Ground state of a quantum graph with one independent loop and eight Dirichlet ends

The wires are AB, AD, BC, CE, DG, EF, FH, GH, AO, BO, CO, DO, EO, FO, GO, HO of length 1. On each, the Hamiltonian is −d²/dx². At an end marked O, ψ = 0. At the vertices A to H, ψ is continuous and its outgoing slopes add up to zero. Bound the lowest level λ₁.

Bounds are rounded outwards (lower ones down, upper ones up), and the tabulated energies are rounded up. Gaps come from the printed bounds.

The total length is 16, and every point has two routes to O that share no wire, so rearrangement onto an interval gives λ₁ ≥ π²/256 ≥ 0.0385.

The torsion function w solves −w″ = 1. Its vertex values, named after the vertices, obey Σ(own − neighbour's)/ℓ = Σℓ/2, summed over a vertex's wires, of lengths ℓ:

6A − 2B − 2D = 3
−2A + 6B − 2C = 3
−2B + 6C − 2E = 3
−2A + 6D − 2G = 3
−2C + 6E − 2F = 3
−2E + 6F − 2H = 3
−2D + 6G − 2H = 3
−2F − 2G + 6H = 3

So (A, B, C, D, E, F, G, H) = (3, 3, 3, 3, 3, 3, 3, 3)/2.

wire | ℓ | w, with x from the first end | maximum | ∫w | ∫w²
AB | 1 | 3/2 + x/2 − x²/2 | 13/8 at x = 1/2 | 19/12 | 2.5083
AD | 1 | 3/2 + x/2 − x²/2 | 13/8 at x = 1/2 | 19/12 | 2.5083
BC | 1 | 3/2 + x/2 − x²/2 | 13/8 at x = 1/2 | 19/12 | 2.5083
CE | 1 | 3/2 + x/2 − x²/2 | 13/8 at x = 1/2 | 19/12 | 2.5083
DG | 1 | 3/2 + x/2 − x²/2 | 13/8 at x = 1/2 | 19/12 | 2.5083
EF | 1 | 3/2 + x/2 − x²/2 | 13/8 at x = 1/2 | 19/12 | 2.5083
FH | 1 | 3/2 + x/2 − x²/2 | 13/8 at x = 1/2 | 19/12 | 2.5083
GH | 1 | 3/2 + x/2 − x²/2 | 13/8 at x = 1/2 | 19/12 | 2.5083
AO | 1 | 3/2 − x − x²/2 | 3/2 at A | 5/6 | 0.8833
BO | 1 | 3/2 − x − x²/2 | 3/2 at B | 5/6 | 0.8833
CO | 1 | 3/2 − x − x²/2 | 3/2 at C | 5/6 | 0.8833
DO | 1 | 3/2 − x − x²/2 | 3/2 at D | 5/6 | 0.8833
EO | 1 | 3/2 − x − x²/2 | 3/2 at E | 5/6 | 0.8833
FO | 1 | 3/2 − x − x²/2 | 3/2 at F | 5/6 | 0.8833
GO | 1 | 3/2 − x − x²/2 | 3/2 at G | 5/6 | 0.8833
HO | 1 | 3/2 − x − x²/2 | 3/2 at H | 5/6 | 0.8833

For a positive function, the least value of −w″/w is a lower bound (Barta), so λ₁ ≥ 1/max w ≥ 0.6153. As a trial state, w gives λ₁ ≤ ∫w/∫w² ≈ 19.333/27.133, at most 0.7126.

Grounding one more vertex (ψ = 0 there) gives a lowest level of at most λ₂. The new torsion function peaks at 1.546 for A, 1.546 for B, 1.546 for C, 1.546 for D, 1.546 for E, 1.546 for F, 1.546 for G and 1.546 for H. With A grounded it has B = 87/94, C = 60/47, D = 87/94, E = 66/47, F = 135/94, G = 60/47, H = 66/47 and peaks on EF and on FH, so Barta gives λ₂ ≥ 0.646.

The energy of w is 19.333/27.133 ≈ 0.7125, and its variance is 16/27.133 − 0.7125² ≈ 0.0820. Temple's inequality needs λ₂ above that energy, so 0.646 is of no use with w. Each further step solves −v″ = w and replaces w by v. The table gives its energy and variance, and Temple's bound both with λ₂ ≥ 0.646 and with λ₂ ≥ 1.16, which an exact count of levels proves.

step | upper | variance | lower, with 0.646 | with 1.16 | smaller gap/upper | time so far
1 | 0.7126 | 0.0820 | no bound | 0.5293 | 26% | <1 ms
2 | 0.70742 | 0.00022 | no bound | 0.70693 | 0.069% | 3 ms
3 | 0.7073967 | 1.1×10⁻⁶ | no bound | 0.7073942 | 0.00035% | 5 ms
4 | 0.7073965093 | 5.6×10⁻⁹ | no bound | 0.707396496 | 1.9×10⁻⁶% | 7 ms